Bounds on Li₂H₂⁶⁺ (centred triangle, R = 1.25 bohr) carried over from other molecules

Two electrons move in the continuum around fixed nuclei: Li(1), Li(2) and H(2) form an equilateral triangle, at a distance R from H(1) at its centre, where R = 1.25. In atomic units Ĥ = h₁ + h₂ + 1/r₁₂, with h = −∇²/2 − 1/r_H(1) − 3/r_Li(1) − 3/r_Li(2) − 1/r_H(2). Energies omit the nuclear repulsion, 1/1.25 + 2·3/1.25 + 2·3/2.165 + 9/2.165 ≈ 12.528. The point group is C2v, with H(1) at (0, 0, 0.31), Li(1) at (0, 1.08, −0.31), Li(2) at (0, −1.08, −0.31) and H(2) at (0, 0, 1.56). How well do certified results for other charges and sizes bound the energy E of its lowest singlet and triplet, with no new integral?

Bounds are rounded outwards (lower ones down, upper ones up), with L/κ and its weighted sum rounded down and the cost of missing charge up. Percentages come from the printed numbers.

Let another molecule have the certified lower bound L, and fit on some of these centres when enlarged κ times. Scaling gives κT − ΣZ/r + 1/r₁₂ ≥ L/κ with its charges Z, where T is the kinetic energy. Averaging over equivalent placings shares those charges out. From a library of solved molecules of comparable charge and size, a linear program picks some, with weights w that use no more repulsion than Ĥ has (Σw ≤ 1), and leave a share t = 1 − Σwκ ≥ 0 of T. If charges totalling z are missing once w is rounded down, they and tT are bounded like a hydrogenic atom, which costs z²/t for singlets and 5z²/(8t) for triplets. Then E is at least Σ wL/κ less that cost. Each row names a molecule, its charges and the centres that it is put on, and κ is the first two centres' distance here over that in the molecule (rounded up if irrational).

singlets of diatomics | L | κ | Z at H(1) | Z at Li(1) | Z at H(2) | L/κ | w
Li₂⁴⁺ (3, 3) on Li(1), Li(2) | −10.670 | 2.165064/3 ≈ 0.72169 | 0 | 3 | 0 | −14.785 | 0.47
Li₂⁴⁺ (3, 3) on Li(1), H(2) | −10.670 | 2.165064/3 ≈ 0.72169 | 0 | 1.5 | 3 | −14.785 | 0.129
B₂⁸⁺ (5, 5) on H(1), Li(1) | −34.558 | 1.25/1 = 1.25 | 5 | 2.5 | 0 | −27.647 | 0.2
C₂¹⁰⁺ (6, 6) on Li(1), Li(2) | −44.857 | 2.165064/1.25 ≈ 1.73206 | 0 | 6 | 0 | −25.899 | 0.098
C₂¹⁰⁺ (6, 6) on Li(1), H(2) | −43.354 | 2.165064/1.5 ≈ 1.44338 | 0 | 3 | 6 | −30.037 | 0.101
weighted sum |  | 0.99781557 | 1 | 2.9945 | 0.993 | −19.9575 | 0.998

With z = 2·0.0055 + 0.007 and t = 0.00218443, E ≥ −19.9575 − 0.1484 = −20.1059.

singlets of up to three centres | L | κ | Z at H(1) | Z at Li(1) | Z at H(2) | L/κ | w
He₂H³⁺ (2, 1, 2) on Li(1), H(1), Li(2) | −5.510 | 1.25/2.5 = 0.5 | 1 | 2 | 0 | −11.020 | 0.152
Li₂He⁶⁺ (3, 2, 3) on Li(1), H(1), Li(2) | −13.736 | 1.25/1.5 = 5/6 | 2 | 3 | 0 | −16.484 | 0.423
Li₂H⁵⁺ (3, 3, 1) on Li(1), Li(2), H(2) | −12.553 | 2.165064/2 ≈ 1.08254 | 0 | 3 | 1 | −11.596 | 0.211
Be₃¹⁰⁺ (4, 4, 4) on Li(1), Li(2), H(2) | −29.317 | 2.165064/1.25 ≈ 1.73206 | 0 | 4 | 4 | −16.927 | 0.197
weighted sum |  | 0.99813176 | 0.998 | 2.994 | 0.999 | −14.4292 | 0.983

With z = 0.002 + 2·0.006 + 0.001 and t = 0.00186824, E ≥ −14.4292 − 0.1205 = −14.5497.

singlets of up to four centres | L | κ | Z at H(1) | Z at Li(1) | Z at H(2) | L/κ | w
Li₂He⁶⁺ (3, 2, 3) on Li(1), H(1), Li(2) | −13.736 | 1.25/1.5 = 5/6 | 2 | 3 | 0 | −16.484 | 0.387
Li₂H⁵⁺ (3, 3, 1) on Li(1), Li(2), H(2) | −12.553 | 2.165064/2 ≈ 1.08254 | 0 | 3 | 1 | −11.596 | 0.327
Be₂H⁷⁺ (4, 4, 1) on Li(1), Li(2), H(2) | −22.110 | 2.165064/1.5 ≈ 1.44338 | 0 | 4 | 1 | −15.319 | 0.06
He₃H⁵⁺ (1, 2, 2, 2) on H(1), Li(1), Li(2), H(2) | −6.476 | 1.25/2.5 = 0.5 | 1 | 2 | 2 | −12.952 | 0.06
Li₃H⁸⁺ (1, 3, 3, 3) on H(1), Li(1), Li(2), H(2) | −18.426 | 1.25/1 = 1.25 | 1 | 3 | 3 | −14.741 | 0.163
weighted sum |  | 0.99684338 | 0.997 | 2.991 | 0.996 | −14.2703 | 0.997

With z = 0.003 + 2·0.009 + 0.004 and t = 0.00315662, E ≥ −14.2703 − 0.1980 = −14.4683. From above, the library's best singlet trial function for this shape, that of He₂H₂⁴⁺ (1, 2, 2, 1) on H(1), Li(1), Li(2), H(2), with κ = 5/6, has T ≤ 3.263, 1/r₁₂ ≤ 0.552 and Σ1/r ≥ 1.778 at H(1), 2.164 at Li(1)/Li(2) and 0.903 at H(2), so E ≤ 3.263/(5/6)² + (0.552 − 1.778 − 6·2.164 − 0.903)/(5/6) ≤ −13.436.

triplets of diatomics | L | κ | Z at H(1) | Z at Li(1) | Z at H(2) | L/κ | w
Li₂⁴⁺ (3, 3) on Li(1), Li(2) | −10.670 | 2.165064/3 ≈ 0.72169 | 0 | 3 | 0 | −14.785 | 0.388
Li₂⁴⁺ (3, 3) on Li(1), H(2) | −10.670 | 2.165064/3 ≈ 0.72169 | 0 | 1.5 | 3 | −14.785 | 0.078
BeLi⁵⁺ (4, 3) on H(1), H(2) | −17.246 | 1.25/1.25 = 1 | 4 | 0 | 3 | −17.246 | 0.235
B₂⁸⁺ (5, 5) on H(1), H(2) | −34.001 | 1.25/1 = 1.25 | 5 | 0 | 5 | −27.201 | 0.011
C₂¹⁰⁺ (6, 6) on Li(1), Li(2) | −43.352 | 2.165064/1.5 ≈ 1.44338 | 0 | 6 | 0 | −30.036 | 0.286
weighted sum |  | 0.99786422 | 0.995 | 2.997 | 0.994 | −19.8322 | 0.998

With z = 0.005 + 2·0.003 + 0.006 and t = 0.00213578, E ≥ −19.8322 − 0.0846 = −19.9168.

triplets of up to three centres | L | κ | Z at H(1) | Z at Li(1) | Z at H(2) | L/κ | w
He₂H³⁺ (2, 1, 2) on Li(1), H(1), Li(2) | −5.509 | 1.25/2.5 = 0.5 | 1 | 2 | 0 | −11.018 | 0.152
Li₂He⁶⁺ (3, 2, 3) on Li(1), H(1), Li(2) | −13.717 | 1.25/1.5 = 5/6 | 2 | 3 | 0 | −16.461 | 0.423
Li₂H⁵⁺ (3, 3, 1) on Li(1), Li(2), H(2) | −12.518 | 2.165064/2 ≈ 1.08254 | 0 | 3 | 1 | −11.564 | 0.211
Be₃¹⁰⁺ (4, 4, 4) on Li(1), Li(2), H(2) | −28.469 | 2.165064/1.25 ≈ 1.73206 | 0 | 4 | 4 | −16.437 | 0.197
weighted sum |  | 0.99813176 | 0.998 | 2.994 | 0.999 | −14.3159 | 0.983

With z = 0.002 + 2·0.006 + 0.001 and t = 0.00186824, E ≥ −14.3159 − 0.0753 = −14.3912.

triplets of up to four centres | L | κ | Z at H(1) | Z at Li(1) | Z at H(2) | L/κ | w
Li₂He⁶⁺ (3, 2, 3) on Li(1), H(1), Li(2) | −13.717 | 1.25/1.5 = 5/6 | 2 | 3 | 0 | −16.461 | 0.387
Li₂H⁵⁺ (3, 3, 1) on Li(1), Li(2), H(2) | −12.518 | 2.165064/2 ≈ 1.08254 | 0 | 3 | 1 | −11.564 | 0.327
Be₂H⁷⁺ (4, 4, 1) on Li(1), Li(2), H(2) | −22.032 | 2.165064/1.5 ≈ 1.44338 | 0 | 4 | 1 | −15.265 | 0.06
He₃H⁵⁺ (1, 2, 2, 2) on H(1), Li(1), Li(2), H(2) | −6.463 | 1.25/2.5 = 0.5 | 1 | 2 | 2 | −12.926 | 0.06
Li₃H⁸⁺ (1, 3, 3, 3) on H(1), Li(1), Li(2), H(2) | −17.841 | 1.25/1 = 1.25 | 1 | 3 | 3 | −14.273 | 0.163
weighted sum |  | 0.99684338 | 0.997 | 2.991 | 0.996 | −14.1698 | 0.997

With z = 0.003 + 2·0.009 + 0.004 and t = 0.00315662, E ≥ −14.1698 − 0.1238 = −14.2936. From above, the library's best triplet trial function for this shape, that of He₂H₂⁴⁺ (1, 2, 2, 1) on H(1), Li(1), Li(2), H(2), with κ = 5/6, has T ≤ 3.918, 1/r₁₂ ≤ 0.441 and Σ1/r ≥ 1.586 at H(1), 2.329 at Li(1)/Li(2) and 0.848 at H(2), so E ≤ 3.918/(5/6)² + (0.441 − 1.586 − 6·2.329 − 0.848)/(5/6) ≤ −13.518.

Solving this system directly shows the losses. In brackets is each bound's distance from the direct upper bound, relative to the ionization energy (the ion's ground energy, from a separate trial function, less this level's upper bound: −7.317 + 13.961 = 6.644 for ¹A₁, −7.317 + 13.922 = 6.605 for ³B₂):

spin | direct enclosure | direct, without electron repulsion | carried lower bounds | carried upper bound
singlet | [−13.9613053, −13.9612615] | −14.664 (11%) | −20.1059 (92%), −14.5497 (8.9%), −14.4683 (7.6%) | −13.436 (7.9%)
triplet | [−13.9226340, −13.9226225] | −14.454 (8.0%) | −19.9168 (91%), −14.3912 (7.1%), −14.2936 (5.6%) | −13.518 (6.1%)